Exactly solvable pieces for the spin-1/2 Heisenberg model on the kagome lattice with centred hexagons, J = (1, −2/3)

Spins 1/2 sit on the infinite kagome lattice with centred hexagons. Its 2D cell has four sites (A1 to A3, B), and A2(0,1) is A2 shifted by (0,1) cells. Each cell's twelve bonds form two symmetry classes:
class 1, J₁ = 1: A1–A2, A1–A2(0,1), A1–A3, A1–A3(−1,1), A2–A3, A2–A3(−1,0) (making a connected net)
class 2, J₂ = −2/3: A1–B, A1–B(−1,0), A2–B(−1,0), A2–B(0,−1), A3–B, A3–B(0,−1) (spokes, making a connected net)
H = Σ J Sᵢ·Sⱼ counts each bond once, with ħ = 1. Bound the ground-state energy per site, e.

Decimal bounds are rounded outwards (lower ones down, upper ones up). Gaps and percentages come from the printed numbers.

Let cₖ be the mean of ⟨S·S⟩ over class k. The classes have 3/2 and 3/2 bonds per site, so e = (3/2)c₁ − c₂. An operator inequality on a small piece, averaged over its symmetry copies, constrains c₁ and c₂ in any state. Minimizing e under such constraints gives a lower bound. A piece's sites are numbered as listed, and a sum of spins shares its letter with its quantum number.

Single bonds allow −3/4 ≤ c₁, c₂ ≤ 1/4, so e ≥ −11/8, with the optimum c = (−3/4, 1/4).

Stars.
(a) On the four-arm star {A1, A2, A3, A2(0,1), A3(−1,1)}, K = S₂+S₃+S₄+S₅ and T = S₁+K give S₁·K = (1/2)T(T+1) − (1/2)K(K+1) − 3/8, with minimum −3/2 at (K, T) = (2, 3/2) (next −1 at (1, 1/2), then 0 at (0, 1/2)). Its four bonds of class 1 give 4c₁ ≥ −3/2, which the last optimum's −3 violates.
By c₂ ≤ 1/4 and (a), e = (−c₂) + (3/8)(4c₁) ≥ −1/4 − 9/16 = −13/16, now at c = (−3/8, 1/4).

Simplices.
(b) On the triangle {A1, A2, A3}, T = S₁+S₂+S₃ gives S₁·S₂ + S₁·S₃ + S₂·S₃ = (1/2)T(T+1) − 9/8, with minimum −3/4 at T = 1/2 (next 3/4 at 3/2). Its three bonds of class 1 give 3c₁ ≥ −3/4, which the last optimum's −9/8 violates.
By c₂ ≤ 1/4 and (b), e = (−c₂) + (1/2)(3c₁) ≥ −1/4 − 3/8 = −5/8, now at c = (−1/4, 1/4).

Complete multipartite pieces gain nothing, as c = (−1/4, 1/4) still satisfies the one inequality kept for these pieces: 2c₁ + 2c₂ ≥ −2, from equal weights on the square {A1, A2, A3, B(−1,0)} (opposite corners first).

Pieces with weighted inner bonds.
(c) On the triangle {B, A1, A3}, K = S₂+S₃ and T = S₁+K give −2S₁·K + S₂·S₃ = −T(T+1) + (3/2)K(K+1), with minimum −3/4 at (K, T) = (0, 1/2) and (1, 3/2) (next 9/4 at (1, 1/2)). Its bonds 2–3 (class 1) and 1–2, 1–3 (class 2), counted with their weights, give c₁ − 4c₂ ≥ −3/4, which the last optimum's −5/4 violates.
By (b) and (c), e = (5/12)(3c₁) + (1/4)(c₁ − 4c₂) ≥ −5/16 − 3/16 = −1/2, now at c = (−1/4, 1/8).

Trial states give upper bounds.
Point the spins in a plane, with A1 at 0°, A2 at 120°, A3 at 240°, B at 300°, and turn them by 240° and 120° per cell along the two axes. Then c₁ = (1/4)cos 120° and c₂ = (1/4)cos 60°, so e ≤ −5/16 = −0.3125.
Put A3 down and A1, A2 and B up in every cell. Then 4 of 6 and 2 of 6 bonds are antiparallel, so c = (−1/12, 1/12) and e ≤ −5/24 < −0.2083.
On each antiparallel bond of class 1, with i up and j down, now apply exp(−2iθ SˣᵢSʸⱼ), and write s = sin θ, u = cos θ. These gates commute, and a partner of spin S shortens a site's mean spin by u^(2S). Summing 2S over a site's partners gives m = 2 (A1, A2), 4 (A3) and 0 (B). With g = uᵐ⁻¹, a gated bond's ⟨S·S⟩ is multiplied by gᵢgⱼ + s(gᵢ + gⱼ), and any other's by u^(2S) for each partner that its ends don't share:
  c₁ = (1/12)u² − (1/6)u⁴ − (1/6)su − (1/6)su³
  c₂ = (1/6)u² − (1/12)u⁴
At s = 0.41, c ≈ (−0.16019, 0.08098) and e ≤ −0.3212.
Or isolate the braced square {B, A1, A3, A2(0,1)}, repeated in every cell. Rotation-averaged ground states make all other bonds vanish. On {B, A1, A3, A2(0,1)}, K = S₃+S₄, L = S₂+K and T = S₁+L give −(2/3)S₁·L + S₂·K = −(1/3)T(T+1) + (5/6)L(L+1) − (1/2)K(K+1) − 1/8, with minimum −7/6 at (K, L, T) = (1, 1/2, 1). So e ≤ (−7/6)/4 = −7/24 < −0.2916.

Each row keeps the pieces above it, except in the last column. Gaps run from the exact fractions above to the −0.3212 of the gated state, relative to its magnitude.
pieces added | inequalities kept for these pieces (the strongest for each left side) | e ≥ | gap | e ≥ from these and single bonds
single bonds | 4 | −1.3750 | 328% | −1.3750
stars | 6 | −0.8125 | 153% | −0.8125
simplices | 2 | −0.6250 | 95% | −0.6250
complete multipartite pieces | 1 | −0.6250 | 95% | −1.3750
pieces with weighted inner bonds | 34 | −0.5000 | 56% | −0.5000
The last column also rests on:
  6c₁ ≥ −3/2, from weights 1 (1–2, 1–3, 1–4, 1–5, 2–3, 4–5) on the bow tie {A1, A2, A3, A2(0,1), A3(−1,1)}
  for pieces with weighted inner bonds, e = (1/4)(c₁ − 4c₂) + (5/24)(6c₁) ≥ −3/16 − 5/16 = −1/2
Of the inequalities kept in all rows together, 38 aren't printed above, as no bound in the table needs them.

So −0.5000 ≤ e ≤ −0.3212. The gated state leaves slack 0.2694 in (b) and 0.2659 in (c). Multiplied by 5/12 and 1/4, that is 63% and 37% of the gap of 0.1788. With e ≤ −0.3212, single bonds and the lettered inequalities force −0.250 ≤ c₁ ≤ −0.106; −0.054 ≤ c₂ ≤ 0.161.